Frustrating spins 1 on a butterfly with four outer sites

All 8 sites have spin s = 1. H = Σ J Sᵢ·Sⱼ over 13 bonds:
J = 1 on 1–3, 1–4, 2–3, 2–4, 3–5, 3–7, 4–6, 4–8
J = −1 on 1–6, 2–8
J = x on 1–2, 1–5, 2–7
As x rises from 0, bound the first point x* at which the ground state's total spin changes.

Bounds are rounded outwards (lower ones down, upper ones up), and the intercepts and slopes of the states' lines are rounded up. Percentages come from the printed bounds.

Write H = A + xB. For x ≤ 0, Lieb–Mattis applies to the sublattices {1,2,5,6,7,8} and {3,4}, of spins 6×1 = 6 and 2×1 = 2, so S = 4. Let E be the lowest energy with S = 4, and F that of the other 8 sectors. Certified diagonalization (<0.1 s) gives, at x = 0:
S | multiplets | energy ≥ | slope ⟨B⟩ ≤
0 | 91 | −8.056 | −1.158
1 | 232 | −9.426 | −0.353
2 | 280 | −10.321 | 0.561
3 | 238 | −11.103 | 1.677
4 | 154 | −11.844 | 2.920
5 | 76 | −8.388 | 2.924
6 | 28 | −4.306 | 2.923
7 | 7 | 0.493 | 2.938
The one sector left out has energy ≥ 5.999.

Split B into solvable pieces, with S(…) summing spins:
  0.5 S₁·S(2,5) ≥ −0.5×1×(2 + 1) = −1.5; likewise S₂·S(1,7)
  0.5 S₁·S₅ ≥ −0.5×1×(1 + 1) = −1; likewise S₂·S₇
Pairs in several pieces get their full J: 2×0.5 = 1 on 1–2, 1–5 (and pairs equivalent by symmetry). So B ≥ −2×1.5 − 2×1 = −5. By Weyl, F ≥ −11.103 − 5x while E's state at x = 0 gives E ≤ −11.843 + 2.92x, so x* ≥ 0.74/7.92 ≥ 0.0934.

E and F are concave, so they lie above their chords and below their states' lines ⟨A⟩ + x⟨B⟩. The spin holds while one of E's lines is under F's chords, and has changed once one of F's lines is under E's chords. A coarse scan first finds the spin changed at x = 1, so start there.
x = 1: E ≥ −8.969 with line −11.773 + 2.805x, and F ≥ −10.704 (S = 2) with line −9.078 − 1.625x.
  −11.843 + 2.92x minus F's chord is −0.74 at 0 and 1.781 at 1, so x* ≥ 1×0.74/2.521 ≥ 0.29.
  −9.078 − 1.625x minus E's chord is 2.766 at 0 and −1.734 at 1, so x* ≤ 1×2.766/4.5 ≤ 0.62.
x = 0.5: E ≥ −10.393 with line −11.832 + 2.881x, and F ≥ −10.358 (S = 3) with line −11.015 + 1.317x.
  [0, 0.5] is safe: at worst, at 0.5, −10.391 < −10.358.
  −11.832 + 2.881x minus F's chord is −0.0335 at 0.5 and 1.753 at 1, so x* ≥ 0.5 + 0.5×0.0335/1.7865 ≥ 0.509.
  −11.015 + 1.317x minus E's chord is 0.0365 at 0.5 and −0.729 at 1, so x* ≤ 0.5 + 0.5×0.0365/0.7655 ≤ 0.524.
x = 0.53: E ≥ −10.3061 with line −11.8307 + 2.8769x, and F ≥ −10.3184 (S = 3) with line −11.0058 + 1.2973x.
  −11.8307 + 2.8769x minus F's chord is −0.03425 at 0.5 and 0.012457 at 0.53, so x* ≥ 0.5 + 0.03×0.03425/0.046707 ≥ 0.5219.
  −11.0058 + 1.2973x minus E's chord is 0.03585 at 0.5 and −0.012131 at 0.53, so x* ≤ 0.5 + 0.03×0.03585/0.047981 ≤ 0.5225.

So 0.5219 ≤ x* ≤ 0.5225. The width is 0.11% of the lower end, and Weyl's bound reached 18% of that end. To first order in x, S = 3 would cross at (−11.103 + 11.844)/(2.92 − 1.677) ≈ 0.596. Classical spins start to cant near 0.500. Further diagonalization finds a ground state with S = 3 at x = 0.524; S = 2 at x = 1; S = 1 at x = 1.5, 2 and 3; S = 0 at x = 5 and 10.